A one-dimensional cluster ABCD with contact forces

The real line holds one particle A of mass 2, one particle B of mass 2, one particle C of mass 3 and one particle D of mass 1. H = Σpᵢ²/2mᵢ + Σgᵢⱼδ(xᵢ − xⱼ) over six pairs (ħ = 1), where g(AB) = −2, g(AC) = −1, g(AD) = 2, g(BC) = 0, g(BD) = −1 and g(CD) = −2. Is ABCD stable, and where is the bottom E of its spectrum?

Decimal bounds, including those on the margin of stability, are rounded outwards (lower ones down, upper ones up). Percentages come from the printed bounds.

A pair of reduced mass μ has the cusp exp(−κ|x|), with κ = −μg: κ(AB) = 2 × 1 = 2, κ(AC) = 1 × 6/5 = 6/5, κ(AD) = −2 × 2/3 = −4/3, κ(BC) = 0 × 6/5 = 0, κ(BD) = 1 × 2/3 = 2/3 and κ(CD) = 2 × 3/4 = 3/2. So AB is bound at −½ × 2 × 2 = −2, AC is bound at −½ × 6/5 × 1 = −3/5, BD is bound at −½ × 2/3 × 1 = −1/3 and CD is bound at −½ × 3/2 × 2 = −3/2.

Hall–Post: the internal kinetic energy is the sum of the pairs' relative ones with weights (mᵢ + mⱼ)/8, and each weight divides that pair's energy. Dropping the AD repulsion leaves E ≥ −2/(1/2) − (3/5)/(5/8) − (1/3)/(3/8) − (3/2)/(1/2) = −1991/225 ≥ −8.8489.

Barta: E is at least the least Hψ/ψ of any positive ψ. The product ψ of the six cusps cancels every δ, and decays in each gap at the rate a = Σκ of the pairs spanning it. With vᵢ = −∂ᵢ ln ψ/mᵢ, the twelve orderings up to reflection have
ordering | a | v | Hψ/ψ = −Σ½mv² | probability
ABCD | 28/15, 8/15, 5/6 | −14/15, 2/3, −1/10, 5/6 | −151/90 | 0.3366
ABDC | 28/15, 8/15, 27/10 | −14/15, 2/3, −13/6, 9/10 | −439/90 | 0.1039
ACBD | 28/15, 13/6, 5/6 | −14/15, −1/10, 2/3, 5/6 | −151/90 | 0.0828
ACDB | 28/15, 13/6, 8/3 | −14/15, −1/10, −1/2, 4/3 | −251/90 | 0.0259
ADBC | 28/15, 161/30, 27/10 | −14/15, −7/2, 4/3, 9/10 | −899/90 | 0.0103
ADCB | 28/15, 161/30, 8/3 | −14/15, −7/2, 9/10, 4/3 | −899/90 | 0.0105
BACD | 8/3, 8/15, 5/6 | −4/3, 16/15, −1/10, 5/6 | −59/18 | 0.2356
BADC | 8/3, 8/15, 27/10 | −4/3, 16/15, −13/6, 9/10 | −583/90 | 0.0727
BCAD | 8/3, 161/30, 5/6 | −4/3, −9/10, 34/15, 5/6 | −763/90 | 0.0234
BDAC | 8/3, 13/6, 27/10 | −4/3, 1/2, −4/15, 9/10 | −287/90 | 0.0179
CABD | 27/10, 13/6, 5/6 | −9/10, 4/15, 2/3, 5/6 | −187/90 | 0.0573
CBAD | 27/10, 161/30, 5/6 | −9/10, −4/3, 34/15, 5/6 | −763/90 | 0.0231
The least value, in ADBC and ADCB, proves E ≥ −899/90 ≥ −9.9889. The probabilities go as 1/Πa, and averaging with their unrounded values gives E ≤ −3.3040.

The v need not be a gradient. Squaring ∂ᵢ + mᵢvᵢ proves E ≥ −max Σ½mv² whenever the separation speeds of two neighbours, before and after their exchange, add up to at least −2g: 4 for AB, 2 for AC, −4 for AD, 0 for BC, 2 for BD and 4 for CD. The optimum rounds to this, with v reversed and negated in mirror images.
ordering | v | Σ½mv²
ABCD | −1.32, 0.72, −0.22, 1.89 | 4.11945
ABDC | −1.45, 0.46, −0.93, 0.96 | 4.12895
ACBD | −1.4, −0.17, 0.77, 1.74 | 4.11005
ACDB | −0.99, −0.58, 0.55, 1.58 | 4.13235
ADBC | −0.06, −2.54, 0.85, 0.33 | 4.11525
ADCB | −0.11, −2.53, 0.34, 0.86 | 4.12555
BACD | −1.49, 0.47, 0.07, 1.82 | 4.10455
BADC | −1.12, 0.97, −1.62, 0.63 | 4.10285
BCAD | −0.7, −0.7, 1.7, 0.12 | 4.1222
BDAC | −1.37, 0.84, −0.57, 1.02 | 4.1152
CABD | −1.06, −0.29, 1.31, 1.1 | 4.0906
CBAD | −0.71, −0.71, 1.69, 0.17 | 4.1308
In ABCD, for instance, AB has 2.04 + 1.96 = 4 with BACD, BC has −0.94 + 0.94 = 0 with ACBD and CD has 2.11 + 1.89 = 4 with ABDC. Hence E ≥ −4.13235.

For an upper bound, let the rate in a gap depend freely on the two groups that it separates: a = 2.3 for A–BCD, 2.6 for B–ACD, 2.5 for C–ABD, 1.4 for D–ABC, 1 for AB–CD, 2.9 for AC–BD and 4.7 for AD–BC.
ordering | probability | v | Σ½mv² | contacts Σga
ABCD | 0.2185 | −1.15, 0.65, −2/15, 1.4 | 2.752 | −4.6 − 2.8 = −7.4
ABDC | 0.1224 | −1.15, 0.65, −1.5, 5/6 | 3.912 | −4.6 − 1 − 5 = −10.6
ACBD | 0.0754 | −1.15, −0.2, 0.75, 1.4 | 2.925 | −2.3 − 1.4 = −3.7
ACDB | 0.0406 | −1.15, −0.2, 0.3, 1.3 | 3.118 | −2.3 − 5.8 − 2.6 = −10.7
ADBC | 0.0260 | −1.15, −2.4, 1.1, 5/6 | 6.454 | 4.6 − 4.7 = −0.1
ADCB | 0.0250 | −1.15, −2.4, 0.7, 1.3 | 6.628 | 4.6 − 9.4 = −4.8
BACD | 0.1933 | −1.3, 0.8, −2/15, 1.4 | 3.337 | −5.2 − 1 − 2.8 = −9
BADC | 0.1083 | −1.3, 0.8, −1.5, 5/6 | 4.497 | −5.2 + 2 − 5 = −8.2
BCAD | 0.0411 | −1.3, −0.7, 1.65, 1.4 | 6.128 | −4.7 + 2.8 = −1.9
BDAC | 0.0373 | −1.3, −0.3, 0.2, 5/6 | 2.817 | −2.6 + 5.8 − 2.5 = 0.7
CABD | 0.0693 | −5/6, −0.2, 0.75, 1.4 | 2.624 | −2.5 − 5.8 − 1.4 = −9.7
CBAD | 0.0428 | −5/6, −1.1, 1.65, 1.4 | 5.954 | −9.4 + 2.8 = −6.6
The unrounded entries give E ≤ −3.6977, and sums of 3, 8 and 24 such functions give −3.7429, −3.7819 and −3.8001 (1.2 s).

Against E ≤ −3.8001, relative gaps are 133% for Hall–Post, 163% for Barta and 8.3% for the unrounded v, whose bound is −4.1150 (20 ms). Dropping the AD repulsion lowers that to −5.270. Uncertified, the optimum's multipliers (and the trial state) give probability 0.166 (0.191) to ABCD, 0.147 (0.184) to BACD and 0.109 (0.127) to ABDC, the trial state's three likeliest orderings, while ⟨δ⟩ is 1.91 (1.97) for AB, 1.07 (1.01) for AC, 0.12 (0.39) for AD, 0.80 (0.85) for BC, 0.76 (0.67) for BD and 1.41 (1.38) for CD.

The same bound on the fragments gives thresholds of −7/2 for AB + CD, at least −2.7715 for D + ABC, at least −2.0516 for C + ABD, at least −2.0415 for A + BCD, at least −1.7090 for B + ACD, −14/15 for AC + BD and 0 for AD + BC. So ABCD is stable, by at least 0.3001 and at most 0.6150, against AB + CD.